A two-dimensional trion with unlike holes: bounding the mean inverse distance of particle 1 from particle 3 from both sides by a moment bootstrap

Particles 1, 2 and 3 move in the xy plane with masses 10, 200 and 1 and charges 1, 1 and −1, and their centre of mass is at rest. The distances of 1 and 2 from 3 are a and b, and from each other u. Throughout, ∇² stands for Σ∇ᵢ²/mᵢ and ∇f·∇g for Σ∇ᵢf·∇ᵢg/mᵢ, summed over the moving particles. E is the ground-state energy. In units with ħ = 1, in which the Coulomb energy of unit charges at unit distance is 1,
  H = −∇²/2 + V, with V = −1/a − 1/b + 1/u.
Take it as known from a trial state that E ≤ −2.3907. The trial state's other means are not bounds, however. The task is to bound the mean inverse distance of particle 1 from particle 3 in the exact state, without a basis set.

The configurations are |a − b| ≤ u ≤ a + b. The cosines of the triangle's angles at 1, 2 and 3 are c₁ = (a² + u² − b²)/(2au), c₂ = (b² + u² − a²)/(2bu) and c = (a² + b² − u²)/(2ab). The lowest state is unique and has no nodes, so it is a function of a, b and u. With Δ = ∇²,
  |∇a|² = 11/10, |∇b|² = 201/200, |∇u|² = 21/200, ∇a·∇b = c, ∇a·∇u = c₁/10, ∇b·∇u = c₂/200, Δa = 11/(10a), Δb = 201/(200b), Δu = 21/(200u).
The quantity to bound is the mean of O = 1/a. In the trial state, which comes from a large variational calculation, this mean is about 2.9 (computed).

Let ψ be the lowest state, ⟨X⟩ the mean of X with weight |ψ|², and g = ∇ ln ψ. For any function f, ⟨f(H − E)⟩ = 0, which after integrating by parts reads
  ⟨f|g|²/2 + f(V − E) − Δf/4⟩ = 0.
For any vector field Y, integrating by parts gives
  ⟨Y·g + div Y/2⟩ = 0,
where div(h∇v) = ∇h·∇v + hΔv. Here Y and ∇f must stay bounded near the charges, have no jumps, and grow at most like a power, so that no boundary term is left. The bootstrap keeps a few of these identities, forgets that they come from a wave function, and allows any probability distribution of the configuration and of g that satisfies them. The bound is the most extreme mean of any allowed distribution. An identity that this distribution already satisfies can't improve it alone. One that it violates may not either, if other distributions tie with it. To prove a bound, add the identities with multipliers, so that f and Y become sums, and κ multiplies the virial theorem, ⟨|g|²/2 − V′/2⟩ = 0, where V′ is the derivative of V with respect to a dilation, which multiplies each term by its degree in length. Completing the square in g gives
  ⟨f(V − E) − κV′/2 − Δf/4 + div Y/2 − |Y|²/(2(f + κ))⟩ ≤ 0, provided that f ≥ 0 and f + κ ≥ 0.
As f ≥ 0, this stays true with E raised to −2.3907. Call the function in these brackets U. Then if O + U ≥ C everywhere, ⟨O⟩ ≥ C, and if O − U ≤ C everywhere, ⟨O⟩ ≤ C. “Proved” means that this was verified rigorously for all configurations by Bernstein subdivision. Proved bounds are rounded outwards. Limits are for ε → 0⁺, and a vanishing probability can still add to a mean that is large there. The distributions are rounded, so they meet even the kept identities only to within about 3% of their terms.

Each round scans a list of 27 simple identities (28 for the upper bound) for single additions, taking each f with its matching Y. It also looks for groups, by adding all the identities up to some degree and, if they gain, dropping the least useful in turn. It sets aside additions that gain too little, are numerically doubtful, or would bring more than 8 new identities or 18 in all. Of the rest it keeps the one with the largest estimate of ln(old gap/new gap)/(n + 1), even if another has a better bound. Here n is the number of identities added, and the gap is to the trial state's mean of O. Any other additions shown are picked afterwards, and only if their bounds are worse and don't nearly tie.

First the lower bound. Start with (1), (2) and (3):
  (1) f = 1: ⟨|g|²⟩/2 − ⟨1/a⟩ − ⟨1/b⟩ + ⟨1/u⟩ − E = 0.
  (2) Y = ∇a: ⟨∇a·g⟩ + 11⟨1/a⟩/20 = 0.
  (3) Y = ∇b: ⟨∇b·g⟩ + 201⟨1/b⟩/400 = 0.
With f = 1 and Y = 0.009∇a + 2∇b, ⟨O⟩ ≥ 0.3 is proved.

Round 1. Some of the candidate identities:
  (4) f = u: ⟨u|g|²⟩/2 − 21⟨1/u⟩/800 + 1 − ⟨u/a⟩ − ⟨u/b⟩ − E⟨u⟩ = 0.
  (5) Y = u∇b: ⟨u∇b·g⟩ + 201⟨u/b⟩/400 + ⟨c₂⟩/400 = 0.
  (6) f = b: ⟨b|g|²⟩/2 − 201⟨1/b⟩/800 − 1 − ⟨b/a⟩ + ⟨b/u⟩ − E⟨b⟩ = 0.
  (7) Y = b∇a: ⟨b∇a·g⟩ + 11⟨b/a⟩/20 + ⟨c⟩/2 = 0.
  (8) Y = b∇b: ⟨b∇b·g⟩ + 201/200 = 0.
  (9) f = a: ⟨a|g|²⟩/2 − 11⟨1/a⟩/40 − 1 − ⟨a/b⟩ + ⟨a/u⟩ − E⟨a⟩ = 0.
  (10) Y = a∇b: ⟨a∇b·g⟩ + 201⟨a/b⟩/400 + ⟨c⟩/2 = 0.
  (11) The virial theorem, from ⟨[H, G]⟩ = 0 for the generator G of dilations: ⟨|g|²⟩/2 − ⟨1/a⟩/2 − ⟨1/b⟩/2 + ⟨1/u⟩/2 = 0.
  (12) Y = ∇u: ⟨∇u·g⟩ + 21⟨1/u⟩/400 = 0.
Adding identities to those kept so far would give (computed):
  (4), (5), (6), (7), (8), (9), (10) and (11): ⟨O⟩ ≥ 1.76
  (12): no gain (meaning under about 1% of what is left to gain)
  (11): no gain
Keep (4), (5), (6), (7), (8), (9), (10) and (11). Leaving one of them out would give, for example (computed):
  (4), (5), (6), (7), (8), (9) and (10) alone: ⟨O⟩ ≥ 1.55
  (4), (5), (6), (7), (8), (9) and (11) alone: ⟨O⟩ ≥ 0.87
With f = 1.5 + 0.95a − 0.78b + 1.275u, Y = (0.72 + 0.9b)∇a + (1.7 + 2a − 2.7b + 2.56u)∇b and κ = −0.9, ⟨O⟩ ≥ 1.73 is proved.
One more round was tried, but did not end in a better proved bound.

Now the upper bound. Start with (1), (2) and (3).
With f = 0.5 and Y = 2.73∇a + ∇b, ⟨O⟩ ≤ 13.5 is proved.

Round 1. Adding identities to those kept so far would give (computed):
  (11): ⟨O⟩ ≤ 7.3
  (12): no gain
Keep (11). With f = 0, Y = 2.73∇a + ∇b and κ = 1, ⟨O⟩ ≤ 7.4 is proved.

Round 2. Some of the candidate identities:
  (13) Y = u∇a: ⟨u∇a·g⟩ + 11⟨u/a⟩/20 + ⟨c₁⟩/20 = 0.
  (14) Y = a∇a: ⟨a∇a·g⟩ + 11/10 = 0.
Adding identities to those kept so far would give (computed):
  (12): no gain
  (4), (6), (7), (8), (9), (10), (13) and (14): ⟨O⟩ ≤ 4.6
  (4), (5) and (13): no gain
Keep (4), (6), (7), (8), (9), (10), (13) and (14). Leaving one of them out would give, for example (computed):
  (4), (6), (7), (8), (10), (13) and (14) alone: ⟨O⟩ ≤ 4.8
  (4), (6), (7), (8), (9), (10) and (13) alone: ⟨O⟩ ≤ 6.5
With f = −0.5a + 1.01b + 2.002u, Y = (2.77 − 3.7a + 2.3b + 3.43u)∇a + (1.8 + 3a − 0.6b)∇b and κ = 1.2, ⟨O⟩ ≤ 4.63 is proved.

Round 3. Some of the candidate identities:
  (15) f = a²: ⟨a²|g|²⟩/2 − 11/10 − ⟨a²/b⟩ + ⟨a²/u⟩ − ⟨a⟩ − E⟨a²⟩ = 0.
  (16) Y = a²∇b: ⟨a²∇b·g⟩ + 201⟨a²/b⟩/400 + ⟨ac⟩ = 0.
  (17) f = bu: ⟨bu|g|²⟩/2 − 21⟨b/u⟩/800 − 201⟨u/b⟩/800 − ⟨bu/a⟩ + ⟨b⟩ − ⟨u⟩ − ⟨c₂⟩/400 − E⟨bu⟩ = 0.
  (18) Y = bu∇a: ⟨bu∇a·g⟩ + 11⟨bu/a⟩/20 + ⟨bc₁⟩/20 + ⟨uc⟩/2 = 0.
  (19) Y = bu∇b: ⟨bu∇b·g⟩ + 201⟨u⟩/200 + ⟨bc₂⟩/400 = 0.
Adding identities to those kept so far would give (computed):
  (15) and (16): ⟨O⟩ ≤ 4.10
  (12): ⟨O⟩ ≤ 4.51
  (17), (18) and (19): ⟨O⟩ ≤ 4.43
Keep (15) and (16). With f = −0.65a + 0.75b + 1.34u + 0.45a², Y = (2.79 − 2a + 2.5b + 1.3u)∇a + (1.77 + 1.5a − 0.6b + 0.9a²)∇b and κ = 1.4, ⟨O⟩ ≤ 4.15 is proved.

Round 4. Some of the candidate identities:
  (20) f = ab: ⟨ab|g|²⟩/2 − 201⟨a/b⟩/800 − 11⟨b/a⟩/40 − ⟨a⟩ + ⟨ab/u⟩ − ⟨b⟩ − ⟨c⟩/2 − E⟨ab⟩ = 0.
  (21) Y = ab∇a: ⟨ab∇a·g⟩ + 11⟨b⟩/10 + ⟨ac⟩/2 = 0.
  (22) Y = ab∇b: ⟨ab∇b·g⟩ + 201⟨a⟩/200 + ⟨bc⟩/2 = 0.
  (23) Y = u∇u: ⟨u∇u·g⟩ + 21/200 = 0.
Adding identities to those kept so far would give (computed):
  (5): no gain
  (20), (21) and (22): no gain
  (23): ⟨O⟩ ≤ 3.93
  (5), (12) and (23): ⟨O⟩ ≤ 3.77
  (12): ⟨O⟩ ≤ 4.06
Keep (5), (12) and (23). Leaving one of them out would give, for example (computed):
  (12) and (23) alone: ⟨O⟩ ≤ 3.93
  (5) and (12) alone: ⟨O⟩ ≤ 4.06
With f = 0.035 − 0.9a + 0.68b + 2.55u + 0.35a², Y = (2.45 − 3a + 3.2b + 2.7u)∇a + (1.53 + 1.5a − 1.3b + 2u + 0.7a²)∇b + (9u − 3.5)∇u and κ = 1.1, ⟨O⟩ ≤ 3.8 is proved.

Together, 1.73 ≤ ⟨O⟩ ≤ 3.8.